The monomer–dimer gas on the rutile net

The infinite rutile net has sites A to F in each cell (r₁,r₂,r₃). The bonds are A–B(1,0,0), A–C(0,−1,0), A–D, A–D(0,0,−1), A–E, A–E(0,0,−1), B–F, B–F(0,0,−1), C–F, C–F(0,0,−1), D–F(1,−1,0), E–F and their translates, where a bare letter means cell 0. Dimers cover bonds, no two sharing a site, with activity z = 1. Bound the pressure p = lim (ln Z)/N per site.

Bounds are rounded outwards (lower ones down, upper ones up). Gaps and percentages come from the printed numbers.

By Heilmann–Lieb the matching polynomial's roots are real, with squares x ≤ 4(6 − 1) = 20. So p is the mean of g(x) = ½ ln(1 + x), whose derivatives alternate in sign. By Godsil, ⟨xᵏ⟩ counts closed walks of length 2k on the tree of self-avoiding paths.

From A or F, the paths of 1, 2, … steps number 6, 12, 60, 116, 576, and the closed walks of 2, 4, … steps 6, 6² + 6×2 = 48, 6³ + 2×6×12 + 6×2² + 60 = 444, then 4448 and 46816.
From B, C, D or E, the paths of 1, 2, … steps number 3, 15, 30, 148, 288, and the closed walks of 2, 4, … steps 3, 3² + 3×5 = 24, 3³ + 2×3×15 + 3×5² + 30 = 222, then 2224 and 23408.
With two rings of 4 bonds per cell, the mean first departs from that on the tree of all non-reversing paths at k = 4: 2968 − 8×2/6 = 8896/3.

For k = 0, 1, …, the moments mₖ = ⟨xᵏ⟩ begin 1, 4, 32, 296, 8896/3, 93632/3, 339696, 11364176/3. The means of (20 − x)xᵏ begin 16, 48, 344, 8864/3, 28096, 853552/3.

A Gauss, Radau or Lobatto rule replaces the spectrum by a few weighted nodes with the same moments up to order K, fixing none, one or both ends of x's range as nodes. The others are the roots of a polynomial that is orthogonal under the weight which vanishes at those ends. The rule integrates a Hermite interpolant of g, whose remainder has one sign, so rules with a node at 0 give lower bounds and the others upper bounds.
K = 1: Lobatto gives (4/5) g(0) + (1/5) g(20), so p ≥ 0.304.
   Gauss gives g(4), so p ≤ 0.805.
K = 2: Radau gives (1/2) g(0) + (1/2) g(8), so p ≥ 0.549.
   Radau gives (16/17) g(3) + (1/17) g(20) ≈ 0.652 + 0.090, so p ≤ 0.742.
K = 3: Lobatto gives (20/43) g(0) + 0.5219 g(43/6) + (1/77) g(20) ≈ 0 + 0.5480 + 0.0198, so p ≥ 0.567.
   Gauss, from the roots of 2x² − 21x + 20, gives 0.6491 g((21 − √281)/4) + 0.3509 g((21 + √281)/4) ≈ 0.234 + 0.412, so p ≤ 0.646.
K = 4: Radau, from the roots of 15x² − 224x + 682, gives (133/341) g(0) + 0.3914 g(4.260) + 0.21854 g(10.674) ≈ 0 + 0.3249 + 0.2685, so p ≥ 0.593.
   Radau, from the roots of 150x² − 1442x + 1101, gives 0.6074 g(0.8363) + 0.3885 g(8.777) + 0.004123 g(20) ≈ 0.185 + 0.443 + 0.006, so p ≤ 0.634.
K = 5: Lobatto, from the roots of 3303x² − 46716x + 131480, gives 0.3794 g(0) + 0.3725 g(3.877) + 0.2473 g(10.27) + 0.0008388 g(20) ≈ 0 + 0.295 + 0.299 + 0.001, so p ≥ 0.595.
   Gauss, from the roots of 399x³ − 6828x² + 27272x − 8696, gives 0.4834 g(0.3487) + 0.3478 g(5.598) + 0.16876 g(11.167) ≈ 0.0723 + 0.3281 + 0.2108, so p ≤ 0.612.
K = 6: Radau, from the roots of 3261x³ − 71217x² + 453048x − 771814, gives 0.3541 g(0) + 0.27584 g(2.7258) + 0.25299 g(7.4358) + 0.11706 g(11.677) ≈ 0 + 0.18140 + 0.26975 + 0.14865, so p ≥ 0.5998.
   Radau, from the roots of 374079x³ − 6093288x² + 22605372x − 5890346, gives 0.4633 g(0.2816) + 0.3435 g(5.151) + 0.19295 g(10.856) + 0.0002729 g(20) ≈ 0.0575 + 0.3120 + 0.2386 + 0.0004, so p ≤ 0.6085.

Gaps are relative to the last row's midpoint, p ≈ 0.601, and some odd K are skipped.
K | p ≥ | p ≤ | gap/p
6 | 0.5998 | 0.6085 | 1.4%
7 | 0.6002 | 0.6033 | 0.52%
8 | 0.6008 | 0.6027 | 0.32%
10 | 0.60109 | 0.60146 | 0.062%
12 | 0.601129 | 0.601205 | 0.013%
14 | 0.601136 | 0.601153 | 0.0028%
These rules and 14 exact moments took 2 s. The Mayer series begins 2 − 8 + 148/3 − 1112/3 ≈ −327.3, with growing terms. Over a range of z, K = 8 gives:
z | p ≥ | p ≤
1/4 | 0.284532 | 0.284552
1/2 | 0.42763 | 0.42789
1 | 0.6008 | 0.6027
2 | 0.7965 | 0.8045
4 | 1.006 | 1.032
10 | 1.296 | 1.371

The covered share of the sites is ρ = ⟨zx/(1 + zx)⟩. Its derivatives in x alternate too, and the rules without the top node are Padé approximants. These are the first few.
ρ ≤ 4z/(1 + 4z) = 0.8000
ρ ≥ 4z/(1 + 8z) ≥ 0.4444
ρ ≤ (8z + 20z²)/(2 + 21z + 20z²) ≤ 0.6512
ρ ≥ (60z + 416z²)/(15 + 224z + 682z²) ≥ 0.5168
ρ ≤ (1596z + 14544z² + 8696z³)/(399 + 6828z + 27272z² + 8696z³) ≤ 0.5750
K = 14 gives 0.53730 ≤ ρ ≤ 0.53742. The Bethe approximation, which ignores rings, gives p ≈ 0.60093, and that lies 0.034% of p below the lower bound.